Ground state of 13 particles with the logarithmic repulsion −ln r on a sphere under gravity

13 identical classical particles lie on the sphere ρ² + z² = 1, each with the energy U = 5(1 + z) (ρ is the distance from the z axis). Each of the 78 pairs adds v = −ln r, with r the straight-line distance. Enclose the lowest energy E₀ over all configurations.

Bounds are rounded outwards (lower ones down, upper ones up). Gaps come from the printed bounds, and shares of the gap are rounded so that they add up.

The tangent in r² at r = 1.47 gives v ≥ 0.11473 − 0.23139r² (rounded outwards). All points lie in a ball of squared radius 1, so Σ_pairs r² ≤ 169, while U ≥ 0, and E₀ ≥ −30.2.

The best of 600 numerical descents (point group C6v), with its particles grouped by place on the meridian, and with distances and energies from the unrounded positions:
particles | ρ | z | azimuths φ (°) | nearest r | ΣU | Σv within
6 | 0.976 | −0.219 | 0 60 120 180 240 300 | 0.753 | 23.415 | −5.005
6 | 0.65 | −0.76 | 30 90 150 210 270 330 | 0.65 | 7.213 | 1.077
1 | 0 | −1 | – | 0.693 | 0 | 0
Pairs between rows add −5.769 (1 with 2), −1.336 (1 with 3), 2.197 (2 with 3). The total, verified and rounded up, gives E₀ ≤ 21.792.

Let K(x, x′) = Σ_m K_m(s, s′) cos m(φ − φ′), s being the place on the meridian. If each K_m is a positive semidefinite form in a few functions of s, then Σ_ij K, with i = j included, is a sum of squares. Subtracting it and sharing the one-body terms among the pairs gives E₀ ≥ 78 min [v − 2K(x, x′) + W(x) + W(x′)] with W = [U − K(x, x)]/12. With functions adapted to the trial configuration above, a semidefinite program picks K at sampled positions, and the minimum is then bounded rigorously on small cells that cover all positions. Its dual, the relaxed optimum, is a pair distribution that no configuration need have. The table gives its (uncertified) particle count and mean z in zones cut midway between the rows above. Gaps are relative to 13a|v′(a)| = 13.0, with a = 0.693 the median nearest distance.
functions for m = 0, 1, … | relaxed optimum | lower bound | gap | seconds
4 1 1 | 4.79 at −0.13, 8.13 at −0.83, 0.08 at −0.98 | 15.62 | 47% | 4.0
5 3 2 1 | 7.42 at −0.32, 5.27 at −0.83, 0.31 at −0.98 | 20.72 | 8.2% | 4.6
7 5 3 3 1 1 | 7.18 at −0.3, 5.28 at −0.81, 0.54 at −0.96 | 21.482 | 2.4% | 5.8
9 7 6 5 4 3 2 1 | 6.62 at −0.26, 5.38 at −0.78, 1 at −1 | 21.755 | 0.28% | 8.3
12 10 9 8 7 6 5 4 3 2 1 | 6.63 at −0.26, 5.38 at −0.78, 0.99 at −1 | 21.765 | 0.21% | 12

A harmonic costs nothing on a thin ring where its own sum vanishes. On the trial's first row of 6, the unrounded angles give Σ_ij cos m(φ − φ′) = 0, 0, 0, 0, 0, 36, 0, 0, 0, 0 for m = 1 to 10. Of the best kernel's gap of 0.027 (with shares from unrounded values), 45% is the trial's Σ_ij K, led by m = 0 (43%). Passing from sampled positions to whole cells loses 32%, and the rest is pairs above the minimum.

The number n of particles with z > cos(11π/16) ≈ −0.556 is 6 in the trial and 6.63 in the best kernel's relaxed optimum. Once n is fixed, pairs with two, one or no particles there can have separate minima. For n = 6 a new kernel gives 15 × 0.274916 + 42 × 0.279997 + 21 × 0.280719 ≥ 21.778. One more kernel is made for n = 0 to 5 together and one for n = 7 to 13 together (36 s in all), and each n takes the best bound from any kernel, the earlier ones included:
n | E, at least
0 to 3 | 21.898
4 | 21.857
5 | 21.811
6 | 21.778
7 | 21.770
8 | 21.794
9 to 13 | 21.816
Bounds above 21.792 rule out all but n = 6 and 7 for a ground state. In all, 21.770 ≤ E₀ ≤ 21.792, a gap of 0.17% against the tangent's 400%.